Vibrational levels v = 0 to 6 of ⁷¹Ga¹⁰B

The ³Σ⁻ state of ⁷¹Ga¹⁰B, not rotating and with electron spin ignored, is modelled in cm⁻¹ on the whole line by

H = −4.323 d²/dx² + V, V = 18420y² + 100y³ + 300y⁴ − 400y⁵, y = 1 − e⁻ˣ < 1.

Here x = 1.5(r − 2.037) for a bond length r in Å, and the reduced mass 8.7742 u gives the kinetic coefficient K = 4.323. V was fitted to CCSD(T)/def2-TZVPP energies from 1.77 to 2.57 Å (rms error 2 cm⁻¹ about its unrounded minimum) and made to keep a single well outside that range; the rounded numbers define H.

Enclose the eigenvalues E₀ < … < E₆. Could a single Morse curve have these 7 levels? All claims are about this model, not about experiment.

Bounds, including derived ones and any figure marked "at least", are rounded outwards (lower ones down, upper ones up). Unless stated otherwise, widths and differences come from the printed numbers.

A lower bound on E₆ from a trial function needs one on E₇ first. The Morse curve M = 18400y² lies under V, since V − M ≈ 20y² + 100y³ + 300y⁴ − 400y⁵ is never negative for y ≤ 1 (Sturm's theorem). Its levels, 564.0681(v + ½) − 4.323(v + ½)², are lower bounds by the min–max principle: E₀ ≥ 280.9, E₁ ≥ 836.3, E₂ ≥ 1383.1, E₃ ≥ 1921.2, E₄ ≥ 2450.7, E₅ ≥ 2971.6, E₆ ≥ 3483.7 and E₇ ≥ 3987.3.

As trial functions take φ_v = exp(−(64.878 − v)x − 65.37e⁻ˣ) L_v^(129.756 − 2v)(130.74e⁻ˣ), with L a Laguerre polynomial. They are the eigenfunctions of a Morse curve close to 18473(y + 0.000122)², and their mean energies ε and variances σ² are rational. Kato's inequalities, ε − σ²/(β − ε) ≤ E_v ≤ ε + σ²/(ε − α) for E_(v−1) ≤ α < ε < β ≤ E_(v+1), pass each level's best bound so far to its neighbour. Going down, the first step is 3490.651819 − 2.6035/(3987.3 − 3490.651819) for E₆. Going up from E₀ ≤ 281.16604, the first step is 837.164109 + 0.4922/555.998069 for E₁.

v | ε | σ² | lower | upper
0 | 281.166037 | 0.2622 | 281.16556 | 281.16604
1 | 837.164109 | 0.4922 | 837.16321 | 837.16500
2 | 1384.759516 | 0.64081 | 1384.75832 | 1384.76069
3 | 1923.928417 | 0.73812 | 1923.92702 | 1923.92979
4 | 2454.647921 | 0.91742 | 2454.64616 | 2454.64965
5 | 2976.896068 | 1.4216 | 2976.89330 | 2976.89880
6 | 3490.651819 | 2.6035 | 3490.64657 | 3490.65689

Lehmann's method uses all functions at once: if (H − λ)(H − 3987.3) is negative on a j-dimensional space, at least j levels lie between λ and 3987.3, and as at most 7 lie below that, E_(7−j) > λ. Take exp(−(58.878 + k)x − 65.37e⁻ˣ) for k = 0, …, N − 1, which span φ₀ to φ₆ at N = 7. With Ritz values from above, the widths for some of the levels, in parts per million of the fundamental (556.0 cm⁻¹), are as follows. The first row is the table above, and the others are taken before rounding. Only the first row's time includes optimizing the exponents.

functions | E₀ | E₁ | E₃ | E₄ | E₅ | E₆ | time
one each | 0.86 | 3.2 | 5.0 | 6.3 | 9.9 | 19 | 700 ms
N = 7 | <0.001 | 0.0073 | 0.18 | 0.73 | 2.0 | 8.5 | 7 ms
N = 11 | <0.001 | <0.001 | <0.001 | <0.001 | <0.001 | 0.018 | 10 ms
N = 15 | <0.001 | <0.001 | <0.001 | <0.001 | <0.001 | <0.001 | 10 ms

To these digits no ε falls below its level, though only that of φ₀ is an upper bound in general. The best of these enclosures for ⁷¹Ga¹⁰B, rounded outwards, are:

v | E_v | E_v − 2E_(v−1) + E_(v−2)
0 | [281.16574, 281.16575] | –
1 | [837.16387, 837.16388] | –
2 | [1384.75940, 1384.75941] | [−8.40262, −8.40258]
3 | [1923.92841, 1923.92842] | [−8.42654, −8.42650]
4 | [2454.64788, 2454.64789] | [−8.44956, −8.44952]
5 | [2976.89573, 2976.89574] | [−8.47164, −8.47160]
6 | [3490.65079, 3490.65080] | [−8.49281, −8.49277]

A Morse spectrum has equal second differences, so these levels are not one. Extrapolating it from the lowest three gives 15E₂ − 24E₁ + 10E₀ for v = 6. That lies in [3491.11528, 3491.11577], and is too high by at least 0.46 cm⁻¹.

Gaps and ratios use the printed bounds unless stated. Intermediate decimals and uncertified values are each rounded from full precision.